Consistent marginals for the spin-½ Heisenberg dimerized J₁–J₂ chain

Each cell n ∈ ℤ has spins aₙ and bₙ of length ½ (ħ = 1), and

H = Σₙ [aₙ·bₙ + 2 bₙ·aₙ₊₁ + 1.5 (aₙ·aₙ₊₁ + bₙ·bₙ₊₁)].

Bound the ground-state energy per cell, e, by requiring a cluster's density matrix to look translation invariant.

Gaps and percentages come from the printed, rounded numbers, unless stated otherwise.

On the consecutive sites a₁, b₁, a₂, b₂, a₃, b₃, a₄ (written a₁…a₄), sharing each term equally among its copies gives

K = (1/3) (a₁·b₁ + a₂·b₂ + a₃·b₃) + (2/3) (b₁·a₂ + b₂·a₃ + b₃·a₄) + (1/2) (a₁·a₂ + a₂·a₃ + a₃·a₄) + (3/4) (b₁·b₂ + b₂·b₃),

whose translates add up to H. The sectors of K begin at −1.91292 for total spin ½ (14 multiplets), −1.297 for 3/2 (14), −0.236 for 5/2 (6) and 1.5 for 7/2 (1). So e ≥ −1.9130 (bounds are verified and rounded outwards). Averaged over translations, the true state has the same reduced density matrix (marginal) on a₁…a₃ and a₂…a₄, and minimizing ⟨K⟩ under that condition raises the bound to −1.8192. To see what matters, each row below requires one more operator to have the same mean on all its copies in the cluster. Each was picked for its gain and simplicity, from up to 13 tried at that step.

operator | copies' means in the previous optimal density matrix | e ≥ | part of the full gain so far | lost if only this row is dropped (from unrounded values)
bₙ·aₙ₊₁ | −0.48, −0.41, −0.59 | −1.8590 | 58% | 65%
aₙ·aₙ₊₁ | −0.42, −0.24, −0.43 | −1.8392 | 79% | 26%
aₙ·aₙ₊₂ | 0.142, 0.187 | −1.8282 | 90% | 17%
(aₙ·bₙ)(bₙ₊₁·aₙ₊₂) | −0.101, −0.117 | −1.8247 | 94% | 4%
bₙ·aₙ₊₂ | 0.226, 0.214 | −1.8227 | 96% | 4%
(aₙ·bₙ₊₁)(aₙ₊₁·aₙ₊₂) | 0.095, 0.070 | −1.8207 | 98% | 2%

The multipliers of these conditions add terms that cancel between translates. Rounded, they give the certificate

K′ = 0.34 a₁·b₁ + 0.32 a₂·b₂ + 0.34 a₃·b₃ + 0.18 b₁·a₂ + 1.74 b₂·a₃ + 0.08 b₃·a₄ + 0.1 a₁·a₂ + 0.86 a₂·a₃ + 0.54 a₃·a₄ + 0.75 b₁·b₂ + 0.75 b₂·b₃ − 0.46 a₁·a₃ + 0.46 a₂·a₄ + 0.44 (a₁·b₁)(b₂·a₃) − 0.44 (a₂·b₂)(b₃·a₄) + 0.38 b₁·a₃ − 0.38 b₂·a₄ + 0.14 (a₁·b₂)(a₂·a₃) − 0.14 (a₂·b₃)(a₃·a₄).

The sectors of K′ begin at −1.82123 for total spin ½, −1.816 for 3/2, −1.206 for 5/2 and 1.5 for 7/2. So e ≥ −1.8213. The last row's −1.8207 uses the multipliers before rounding, and the full −1.8192 uses all the conditions, in separate certificates.

Matrix-product states of bond dimension χ give e ≤ −1.579 (χ = 2), −1.769 (χ = 4), −1.7913 (χ = 8) and −1.7918 (χ = 16 to 32). The best product state found has −1.0000, so the correlation energy is about 0.7918. The table's three lower bounds impose no condition, equal means for the terms of H, and equal marginals. The gap from the third to −1.7918 is given relative to the correlation energy.

best cluster tried of each length | states | no condition | terms of H | marginals | gap | time
a₁…a₃ | 32 | −2.097 | −1.979 | −1.979 | 24% | 0.05 s
a₁…b₃ | 64 | −1.853 | −1.848 | −1.848 | 7.1% | 0.07 s
a₁…a₄ | 128 | −1.9130 | −1.835 | −1.8192 | 3.5% | 0.09 s
a₁…b₄ | 256 | −1.864 | −1.833 | −1.8192 | 3.5% | 0.1 s
a₁…a₅ | 512 | −1.877 | −1.807 | −1.7980 | 0.78% | 0.2 s
a₁…b₅ | 1024 | −1.818 | −1.803 | −1.7951 | 0.42% | 0.7 s
a₁…a₆ | 2048 | −1.854 | −1.7988 | −1.7951 | 0.42% | 6 s

Hence −1.7951 ≤ e ≤ −1.7918. The lower bound comes from the marginals on a₁…a₆, by a separate certificate that is not printed. On a₁…a₆, operators outside H close 53% of the gap left at −1.7988.

uncertified mean | optimum on 7 spins | on 11 | trial state
aₙ·bₙ | 0.206 | 0.186 | 0.179
bₙ·aₙ₊₁ | −0.525 | −0.561 | −0.568
aₙ·aₙ₊₁ | −0.325 | −0.286 | −0.278
bₙ·bₙ₊₁ | −0.325 | −0.286 | −0.278
aₙ·aₙ₊₂ | 0.162 | 0.099 | 0.084
(aₙ·bₙ)(bₙ₊₁·aₙ₊₂) | −0.114 | −0.115 | −0.114
bₙ·aₙ₊₂ | 0.207 | 0.202 | 0.200
(aₙ·bₙ₊₁)(aₙ₊₁·aₙ₊₂) | 0.087 | 0.075 | 0.070

The optimum has entropy 1.00 bits on a₁…a₄ but 1.62 on a₁…a₃, a drop that no translation-invariant state can have. On a₁…a₆ the drop is 0.59 bits.

With coefficient g on O = aₙ·aₙ₊₁ + bₙ·bₙ₊₁, equal marginals within a₁…a₅ and freshly optimized trial states with χ ≤ 16 give:

g | e ≥ | e ≤ | product state | gap | ⟨O⟩ at the optimum | in the trial state
0.375 | −1.503879 | −1.503875 | −0.567708 | 0.00043% | 0.061 | 0.061
0.75 | −1.517412 | −1.517408 | −0.635417 | 0.00045% | −0.143 | −0.143
1.5 | −1.7980 | −1.7918 | −1.0000 | 0.78% | −0.586 | −0.556
2.25 | −2.338 | −2.289 | −1.375 | 5.4% | −0.817 | −0.739
3 | −2.991 | −2.873 | −1.750 | 11% | −0.909 | −0.807